Temple and Schur bounds for Ni₄Cr as a bow tie

Site 1 is Cr³⁺ (s = 3/2); sites 2, 3, 4, 5 are Ni²⁺ (s = 1). H = Σ J Sᵢ·Sⱼ over 6 bonds (model values, cm⁻¹):
J = 22 on 1–4
J = 20 on 1–2, 1–3
J = 15 on 1–5
J = 8 on 4–5
J = 7 on 2–3
Bound E(S), the lowest energy of total spin S, and find the ground state's spin.

Bounds are rounded outwards (lower ones down, upper ones up), and the squared elements w and the terms of Schur's sum are rounded up. Errors and differences come from the printed numbers.

With S(…) summing spins, H is H₀ = 7 S₂·S₃ + 8 S₄·S₅ + 20 S₁·S(2,3,4,5) plus V = 2 S₁·S₄ − 5 S₁·S₅. If S(2,3), S(4,5) and S(2,3,4,5) have spins a, b and c, H₀ has Kambe's levels ε = 3.5 a(a+1) + 4 b(b+1) − 10 c(c+1) + 10 S(S+1) − 67.5. Piece by piece,
  2 S₁·S₄ ≥ −2×1×(3/2 + 1) = −5
  −5 S₁·S₅ ≥ −5×(3/2)×1 = −7.5
So V ≥ −5 − 7.5 = −12.5.

By Weyl, a sector's nth level is at least its nth ε − 12.5; ρ is this bound for n = 2. Its first Kambe state has ⟨H⟩ = η ≥ E, where each bond of V adds J × projection factors × the dot product of the groups it joins. V's squared elements w to other states follow from 6j symbols, and only nonzero ones are listed. Temple gives E ≥ η − Σw/(ρ − η) if η < ρ. The Schur complement gives E ≥ L if L < ρ and Σ w/(ε − 12.5 − L) ≤ η − L.

S = 5/2, 16 multiplets: (a, b, c) = (2, 2, 4) at ε = −135, (2, 1, 3) at −71, (1, 2, 3) at −69, (2, 2, 3) at −55, …
  η = −135 + 2×(1/4)×(−15/2) − 5×(1/4)×(−15/2) = −129.375, and ρ = −83.5.
  To (2, 1, 3) at −71: w = (2 + 5)²×135/224 < 29.54
  To (2, 2, 3) at −55: w = (2 − 5)²×135/448 < 2.713
  Temple: E ≥ −129.375 − 32.253/45.875 ≥ −130.079.
  Schur: L = −130.053 works, as 29.54/46.553 + 2.713/62.553 ≤ 0.6346 + 0.0434 = 0.678 ≤ 0.678.

S = 3/2, 18 multiplets: (a, b, c) = (2, 1, 3) at ε = −121, (1, 2, 3) at −119, (2, 2, 3) at −105, (1, 1, 2) at −75, …
  η = −121 + 2×(1/6)×(−6) − 5×(1/6)×(−6) = −118, and ρ = −131.5.
  To (2, 2, 3) at −105: w = (2 + 5)²×1/2 = 24.5
  To (2, 0, 2) at −69: w = (2 + 5)²×7/10 = 34.3
  To (2, 1, 2) at −61: w = (2 − 5)²×7/40 = 1.575
  To (2, 2, 2) at −45: w = (2 + 5)²×1/40 = 1.225
  Temple fails, as η ≥ ρ.
  Schur: L = −131.501 works, as 24.5/14.001 + 34.3/50.001 + 1.575/58.001 + 1.225/74.001 ≤ 1.7499 + 0.686 + 0.0272 + 0.0166 = 2.4797 ≤ 13.501. Only L < ρ stops L from rising, although V doesn't couple the first state to the second.

Diagonalization certifies −129.91484 ≤ E(5/2) ≤ −129.91483. Errors from that upper end, relative to η − E ≈ −129.375 + 129.91483 = 0.53983, with Schur and Ritz keeping the lowest Kambe states exactly:
  Weyl: ≥ −147.5 (3258%)
  Temple: ≥ −130.079 (30%)
  1 state: ≥ −130.053 (26%), ≤ −129.375 (100%)
  2 to 3 states: ≥ −129.927 (2.3%), ≤ −129.862 (9.8%)
  5 states: ≥ −129.91555 (0.13%), ≤ −129.9087 (1.1%)
  9 states: ≥ −129.91484 (<0.01%), ≤ −129.91478 (<0.01%)
Second-order perturbation theory, −129.375 − 29.54/64 − 2.713/80 ≈ −129.870, is too high by 8.3% of η − E.

For other spins Weyl gives E(1/2) ≥ −117.5 from (1, 1, 2), E(7/2) ≥ −77.5 from (2, 2, 4), E(9/2) ≥ 12.5 from (2, 2, 4), and no less for the rest. That leaves S = 3/2 and 5/2 open. With every sector diagonalized, E(5/2) ≤ −129.91483 and any other spin has E ≥ −120.0941, so 5/2 is lowest, by at least 9.82073 cm⁻¹.